Counting the bound states of a charge with two screening lengths

In the continuum in three dimensions, H = −½∇² + V(r) in atomic units, with V(r) = −(30e^(−r) + 2e^(−4r))/r. For E = 0, −10 and −60, limit the number N(ℓ) of levels below E with angular momentum ℓ, and the total Σ(2ℓ + 1)N(ℓ).

Limits and their constants are rounded outwards to the digits shown (lower ones down, upper ones up), before being turned into whole counts. The tables' limits and the percentages come from the printed numbers.

In t = ln r, N(ℓ) counts the levels of −d²/dt² − q below −λ², where λ = ℓ + ½ and q = r²(E − V)/0.5. At E = 0, q = 4r(15 + e^(−3r))e^(−r), which peaks at r ≈ 0.99. As q ≤ 22.15 ≤ 5.5², only ℓ ≤ 4 can count (Hardy). Each nodal interval needs its own share of ∫q₊^p dt, where q₊ = max(q, 0) (Bargmann for p = 1, otherwise Glaser–Martin–Grosse–Thirring):
∫q₊ dt = 61, times 1/2, gives N ≤ 30.50/λ
∫q₊² dt = 919.45, times 3/16, gives N ≤ 172.4/λ³
∫q₊⁴ dt ≈ 312600, times 945/8192, gives N ≤ 36070/λ⁷
∫√q₊ dt ≈ 19.658, times 2/π, gives N ≤ 12.52, as V is monotonic (Calogero–Cohn)
Solvable wells in t, with y ∝ r^b, give both limits. Morse's c + A(2y − y²) has ⌈(√A − √(λ² − c))/|b| − ½⌉ levels. Pöschl and Teller's c + Ay/(1 + y)² has ⌈(√(A + b²/4) − 2√(λ² − c))/b − ½⌉ levels. A negative count means none. Interval arithmetic proves:
(a) Aimed at ℓ = 3, y = √(r/0.99) allows q ≥ −19.15 + 41(2y − y²), so N ≥ ⌈12.306 − 2√(λ² + 19.15)⌉.
(b) Aimed at ℓ = 0, y = (r/1.2)^(3/4) allows q ≥ −0.72 + 21(2y − y²), so N ≥ ⌈5.610 − 4√(λ² + 0.72)/3⌉.
(c) Aimed at ℓ = 3, y = (r/0.94)^(3/2) allows q ≤ 4.42 + 72y/(1 + y)², so N ≤ ⌈5.179 − 4√(λ² − 4.42)/3⌉ for λ² > 4.42.
(d) Aimed at ℓ = 0, y = (r/0.67)^(5/4) allows q ≤ 0.1 + 104y/(1 + y)², so N ≤ ⌈7.674 − 8√(λ² − 0.1)/5⌉.
The table has the three integral limits that depend on λ, which are to be rounded down, and the lettered ones, which are to be rounded up. Then come the range that all the limits prove, Calogero and Cohn's included, and the true N from a validated node count.
ℓ | p=1 | p=2 | p=4 | (a) | (b) | (c) | (d) | proved | N
0 | 61.0 | 1380 | 4620000 | 3.49 | 4.29 | none | 7.06 | 5–8 | 6
1 | 20.4 | 51.1 | 2120 | 3.05 | 3.31 | none | 5.33 | 4–6 | 4
2 | 12.2 | 11.1 | 59.1 | 2.22 | 2.08 | 3.38 | 3.71 | 3–4 | 3
3 | 8.72 | 4.03 | 5.61 | 1.09 | 0.80 | 1.45 | 2.10 | 2 | 2
4 | 6.78 | 1.90 | 0.97 | −0.25 | −0.50 | −0.12 | 0.50 | 0 | 0
The total, 47, is bracketed by 5 + 12 + 15 + 14 = 46 and 8 + 18 + 20 + 14 = 60. For ℓ ≤ 4, Bargmann alone allows 291, and all the integrals 131. Numerically, as λ rises from ½, N drops at λ ≈ 0.6919, 1.4673, 2.2168, 2.9471, 3.6624 and 4.3663. These have Σλ ≈ 15.3518 and Σλ³ ≈ 172.347, which are 50% and 99.97% of their Lieb–Thirring limits, 30.50 and 172.4.

At E = −10, q = 4r(−5r + 15e^(−r) + e^(−4r)), which peaks at r ≈ 0.48 and vanishes at 1.05. As q ≤ 13.5 ≤ 4.5², only ℓ ≤ 3 can count. The integrals are about 28.964, 264.09, 33270.6 and 12.175, so N ≤ 14.49/λ, 49.52/λ³, 3838/λ⁷ and 7.76.
(a) Aimed at ℓ = 0, y = r/0.48 allows q ≥ 13(2y − y²), so N ≥ ⌈3.105 − λ⌉.
(b) Aimed at ℓ = 2, y = (r/0.48)^(3/4) allows q ≤ 0.5 + 13(2y − y²), so N ≤ ⌈4.308 − 4√(λ² − 0.5)/3⌉ for λ² > 0.5.
(c) Aimed at ℓ = 0, y = (r/0.44)^(3/4) allows q ≤ 14(2y − y²), so N ≤ ⌈4.489 − 4λ/3⌉.
ℓ | p=1 | p=2 | p=4 | (a) | (b) | (c) | proved | N
0 | 28.98 | 397 | 492000 | 2.60 | none | 3.83 | 3–4 | 3
1 | 9.66 | 14.7 | 225 | 1.60 | 2.55 | 2.49 | 2–3 | 2
2 | 5.80 | 3.17 | 6.29 | 0.60 | 1.12 | 1.16 | 1–2 | 1
3 | 4.14 | 1.16 | 0.60 | −0.40 | −0.26 | −0.17 | 0 | 0
The total, 14, is bracketed by 3 + 6 + 5 = 14 and 4 + 9 + 10 = 23.

At E = −60, q = 4r(−30r + 15e^(−r) + e^(−4r)), which peaks at r ≈ 0.18 and vanishes at 0.358. As q ≤ 5.49 ≤ 2.5², only ℓ ≤ 1 can count. The integrals are about 11.127, 40.813, 844.08 and 7.4360, so N ≤ 5.564/λ, 7.653/λ³, 97.38/λ⁷ and 4.74.
(a) Aimed at ℓ = 1, y = r/0.18 allows q ≥ −0.22 + 5.6(2y − y²), so N ≥ ⌈1.866 − √(λ² + 0.22)⌉.
(b) Aimed at ℓ = 0, y = r/0.16 allows q ≥ 5.1(2y − y²), so N ≥ ⌈1.758 − λ⌉.
(c) Aimed at ℓ = 1, y = r/0.21 allows q ≤ 0.73 + 5.2(2y − y²), so N ≤ ⌈1.781 − √(λ² − 0.73)⌉ for λ² > 0.73.
(d) Aimed at ℓ = 0, y = r/0.26 allows q ≤ 0.04 + 7.9(2y − y²), so N ≤ ⌈2.311 − √(λ² − 0.04)⌉.
ℓ | p=1 | p=2 | p=4 | (a) | (b) | (c) | (d) | proved | N
0 | 11.2 | 61.3 | 12500 | 1.18 | 1.25 | none | 1.86 | 2 | 2
1 | 3.71 | 2.27 | 5.70 | 0.29 | 0.25 | 0.55 | 0.83 | 1 | 1
The total is exactly 2 + 3 = 5.